A one-dimensional cluster ABC with contact forces

The real line holds one particle A of mass 1, one particle B of mass 4 and one particle C of mass 3. H = Σpᵢ²/2mᵢ + Σgᵢⱼδ(xᵢ − xⱼ) over three pairs (ħ = 1), where g(AB) = 0, g(AC) = −4 and g(BC) = −3. Is ABC stable, and where is the bottom E of its spectrum?

Decimal bounds, including those on the margin of stability, are rounded outwards (lower ones down, upper ones up). Percentages come from the printed bounds.

A pair of reduced mass μ has the cusp exp(−κ|x|), with κ = −μg: κ(AB) = 0 × 4/5 = 0, κ(AC) = 4 × 3/4 = 3 and κ(BC) = 3 × 12/7 = 36/7. So AC is bound at −½ × 3 × 4 = −6 and BC is bound at −½ × 36/7 × 3 = −54/7.

Hall–Post: the internal kinetic energy is the sum of the pairs' relative ones with weights (mᵢ + mⱼ)/8, and each weight divides that pair's energy. That gives E ≥ −6/(1/2) − (54/7)/(7/8) = −1020/49 ≥ −20.8164.

Barta: E is at least the least Hψ/ψ of any positive ψ. The product ψ of the three cusps cancels every δ, and decays in each gap at the rate a = Σκ of the pairs spanning it. With vᵢ = −∂ᵢ ln ψ/mᵢ, the three orderings up to reflection have
ordering | a | v | Hψ/ψ = −Σ½mv² | probability
ABC | 3, 57/7 | −3, −9/7, 19/7 | −9/2 − 162/49 − 1083/98 = −132/7 | 6/19
ACB | 3, 36/7 | −3, −5/7, 9/7 | −9/2 − 75/98 − 162/49 = −60/7 | 1/2
BAC | 36/7, 57/7 | −9/7, −3, 19/7 | −162/49 − 9/2 − 1083/98 = −132/7 | 7/38
The least value, in ABC and BAC, proves E ≥ −132/7 ≥ −18.8572. The probabilities go as 1/Πa, and averaging gives E ≤ −96/7 ≤ −13.7142.

The v need not be a gradient. Squaring ∂ᵢ + mᵢvᵢ proves E ≥ −max Σ½mv² whenever the separation speeds of two neighbours, before and after their exchange, add up to at least −2g: 0 for AB, 8 for AC and 6 for BC. The optimum rounds to this, with v reversed and negated in mirror images.
ordering | v | Σ½mv²
ABC | −2.63, −1.11, 2.35 | 14.2064
ACB | −3.9, −0.89, 1.65 | 14.23815
BAC | −1.11, −2.63, 2.36 | 14.27705
In ACB, for instance, AC has 3.01 + 4.99 = 8 with CAB and CB has 2.54 + 3.46 = 6 with ABC. Hence E ≥ −14.27705.

For an upper bound, let the rate in a gap depend freely on the two groups that it separates: a = 3.3 for A–BC, 5.6 for B–AC and 7.7 for C–AB.
ordering | probability | v | Σ½mv² | contacts Σga
ABC | 0.3373 | −3.3, −1.1, 77/30 | 17.75 | −23.1
ACB | 0.4639 | −3.3, −23/30, 1.4 | 10.25 | −13.2 − 16.8 = −30
BAC | 0.1988 | −1.4, −2.1, 77/30 | 16.01 | −30.8
The unrounded entries give E ≤ −13.9094, and sums of 3, 8 and 24 such functions give −13.9614, −14.0179 and −14.0302 (0.52 s).

Against E ≤ −14.0302, relative gaps are 48% for Hall–Post, 34% for Barta and 1.5% for the unrounded v, whose bound is −14.2349 (10 ms). Uncertified, the optimum's multipliers (and the trial state) give probability 0.402 (0.441) to ACB, 0.375 (0.357) to ABC and 0.223 (0.202) to BAC, while ⟨δ⟩ is 1.97 (2.15) for AB, 3.14 (3.09) for AC and 5.30 (5.24) for BC.

Thresholds are −54/7 for A + BC, −6 for B + AC and 0 for C + AB. So ABC is stable, by at least 6.3159 and at most 6.5207, against A + BC.